Two-sided bounds on the π ionization energies of benzamide

Benzamide, C₇H₇NO, has the SMILES NC(=O)c1ccccc1, whose order numbers its heavy atoms. It is held planar, with these (y, z) in Å: N1 (−0.93, −2.65), C2 (0.25, −1.95), O3 (1.33, −2.54), C4 (0.16, −0.45), C5 (−1.03, 0.28), C6 (−1.01, 1.68), C7 (0.21, 2.36), C8 (1.41, 1.64), C9 (1.38, 0.24), H on N1 (−0.87, −3.66), H on N1 (−1.84, −2.22). The other hydrogens lie on the outer bisectors, with C–H = 1.09 Å. Ĥ is the Coulomb Hamiltonian of 8 of its 10 valence π electrons (56 electrons in all are frozen) in 8 orbitals: π₂² π₃² π₄² π₅² of Hartree–Fock (RHF) in 6-31G, and the 4 virtual π combinations closest to the STO-3G space. Its rounded integrals define a finite-basis problem, not the continuum one. Energies are in eV, with totals counted from E(RHF) = −398.332 Eh. The Fock levels are π₂ −13.77, π₃ −11.07 (59% on N1), π₄ −9.58, π₅ −9.40 (32% each on C6 and C9), π₆ 4.56 (21% on C7), π₇ 5.98, π₈ 8.39 (37% on C2) and π₉ 12.47 (21% on C4). Percentages are uncertified weights of orbitals on atoms and, below, of vectors in excitations i → a of the RHF determinant (only the largest are listed).

ψ is the lowest of 1764 ¹A′ states (in Cs). Bound the vertical ionization energies I₁ ≤ I₂ ≤ …, counted within each symmetry, to ²A″ states of C₇H₇NO⁺ in the same orbitals, with trial spaces of up to n + 1 holes and n particles (1h, 2h1p, …) and sharp floors under higher levels. Bounds are rounded outwards. Widths are taken from the printed bounds; other table entries, intermediate steps and diagnostics use unrounded values.

As exceptions, the intervals for I + ε and comparisons between bounds come from the printed numbers. In the tables, the Ritz value θ₁ is an upper bound, and so is rounded up.

A converged Temple bound fixes ψ's energy at −2.0579. Counted from there, Ritz values θ_j are upper bounds on I_j. Let W be the Gram matrix of their residuals, with W₁₁ = σ₁². Let β_m be level m + 1, rounded down after an untimed diagonalization and proved by a Cholesky factorization, so that I_(m+1) ≥ β_m. If θ_m < β_m, the eigenvalues of the m×m matrix θ_j δ_jk − W_jk/√((β_m − θ_j)(β_m − θ_k)) are lower bounds on I₁ to I_m (Lehmann; Temple for m = 1).

²A″ has 2352 states, beginning with 86% π₅ hole, 86% π₄ hole, 84% π₃ hole and 72% π₂ hole, and β₁ = 9.56, β₂ = 10.66 and β₃ = 12.52. The bare π₅ hole has θ = 9.395 + 2.058, and 26% of its variance is from 2h1p terms; its largest part is 6.7% π₂ π₅ → π₇. At 5h4p, θ₁ = 9.411, θ₂ = 9.564, W₁₁ = 0.08279, W₂₂ = 0.08534 and |W₁₂| = 0.007426. Temple gives I₁ ≥ 9.411 − 0.08279/(9.56 − 9.411) ≈ 8.85. For m = 2 the diagonal is 9.411 − 0.08279/1.249 = 9.34 and 9.564 − 0.08534/1.096 = 9.49, and the coupling 0.007426/√(1.249×1.096) = 0.00635, so I₁ ≥ 9.34 and I₂ ≥ 9.48.
space | size | ms | θ₁ | σ₁ | I₁ ≥ (m = 1) | I₁ ≥ (m = 2) | I₁ ≥ (m = 3) | I₂ without β₁ | I₃ without β₂
1h | 4 | 13 | 11.46 | 6.24 | – | – | – | ≤ 11.64 | ≤ 13.14
2h1p | 68 | 14 | 10.71 | 5.40 | – | – | −212 | [−7.21, 10.88] | [−5.38, 12.36]
3h2p | 412 | 28 | 9.53 | 2.02 | −94.57 | 5.42 | 7.11 | [8.14, 9.68] | [8.24, 10.86]
4h3p | 1176 | 180 | 9.45 | 1.31 | −5.84 | 7.92 | 8.88 | [8.99, 9.61] | [9.19, 10.74]
5h4p | 1940 | 1200 | 9.412 | 0.288 | 8.854 | 9.344 | 9.384 | [9.535, 9.565] | [10.594, 10.669]
6h5p | 2284 | 1900 | 9.4101 | 0.130 | 9.2981 | 9.3966 | 9.4046 | [9.5570, 9.5631] | [10.647, 10.667]
At 3h2p, m = 3 is 43 times as tight as Temple.

The best bounds, including those from β, compare with Koopmans' theorem (ε is the Fock level, as rounded) as follows, for the distinct tabulated levels enclosed to within 2 eV:
state | largest part | I | width/I | Koopmans' −ε | I + ε
1 ²A″ | 86% π₅ hole | [9.4046, 9.4101] | 0.058% | 9.40 | [0.0046, 0.0101]
2 ²A″ | 86% π₄ hole | [9.56, 9.5631] | 0.032% | 9.58 | [−0.0200, −0.0169]
3 ²A″ | 84% π₃ hole | [10.66, 10.667] | 0.066% | 11.07 | [−0.410, −0.403]